IMS localization for one electron and a row of nuclei

(a) One electron has H = −∇² − Σ2Zᵢ/rᵢ in Rydberg units, with fixed charges Z = (3, 1, 3) on a line at x = (0, 3, 15/2). Enclose its lowest energy E₀, without the nuclei's repulsion.
(b) As in (a), with x = (0, 6, 15).
(c) As in (a), with x = (0, 16, 40).

Bounds are rounded outwards (lower ones down, upper ones up), and each ramp's cost is rounded up. Percentage gaps come from the rounded numbers as printed.

(a) Sharing the kinetic energy in proportion to the charges gives the united atom's energy. The united atom gives E₀ ≥ −(3 + 1 + 3)² = −49. To use the distances, write H = ΣJHJ − Σ|∇J|² for cut-offs J on overlapping slabs, with ΣJ² = 1. A cosine ramp of width w costs π²/(4w²) < 5/(2w²), and a slab pays for its narrower ramp. With the kinetic energy a slab's own nucleus gives at least −Z², and each other one at least −2Z over its distance from the slab.

With the ramps on [3/4, 2] and [17/4, 11/2], the slabs give
  around x = 0: −9 − 2 − 12/11 − 8/5 = −753/55 > −13.7
  around x = 3: −1 − 8 − 3 − 8/5 = −68/5 = −13.6
  around x = 15/2: −9 − 24/17 − 8/5 − 8/5 = −1157/85 > −13.7
and E₀ is at least the least of these.

The 1s state of charge Z has ⟨1/r⟩ = 1/R − (1/R + Z)e^(−2ZR) about a point at distance R. The 1s state at x = 0 gives E₀ ≤ −9 − 2/3 + 20e^(−18)/3 − 4/5 + 94e^(−45)/5 < −10.4.

So −13.7 ≤ E₀ ≤ −10.4, a gap of 32% of the upper bound's size.

(b) The united atom gives E₀ ≥ −(3 + 1 + 3)² = −49.

With the ramps on [1, 3] and [10, 12], the slabs give
  around x = 0: −9 − 2/3 − 1/2 − 5/8 = −259/24 > −10.80
  around x = 6: −1 − 6 − 2 − 5/8 = −77/8 > −9.63
  around x = 15: −9 − 3/5 − 1/2 − 5/8 = −429/40 > −10.73
and E₀ is at least the least of these.

The 1s state at x = 0 gives E₀ ≤ −9 − 1/3 + 19e^(−36)/3 − 2/5 + 92e^(−90)/5 < −9.73.

So −10.80 ≤ E₀ ≤ −9.73, a gap of 11% of the upper bound's size.

(c) The united atom gives E₀ ≥ −(3 + 1 + 3)² = −49.

With the ramps on [1, 7] and [28, 34], the slabs give
  around x = 0: −9 − 2/9 − 2/11 − 5/72 = −2501/264 > −9.474
  around x = 16: −1 − 6 − 1 − 5/72 = −581/72 > −8.070
  around x = 40: −9 − 3/14 − 1/6 − 5/72 = −4763/504 > −9.451
and E₀ is at least the least of these.

The 1s state at x = 0 gives E₀ ≤ −9 − 1/8 + 49e^(−96)/8 − 3/20 + 363e^(−240)/20 < −9.274.

So −9.474 ≤ E₀ ≤ −9.274, a gap of 2.2% of the upper bound's size.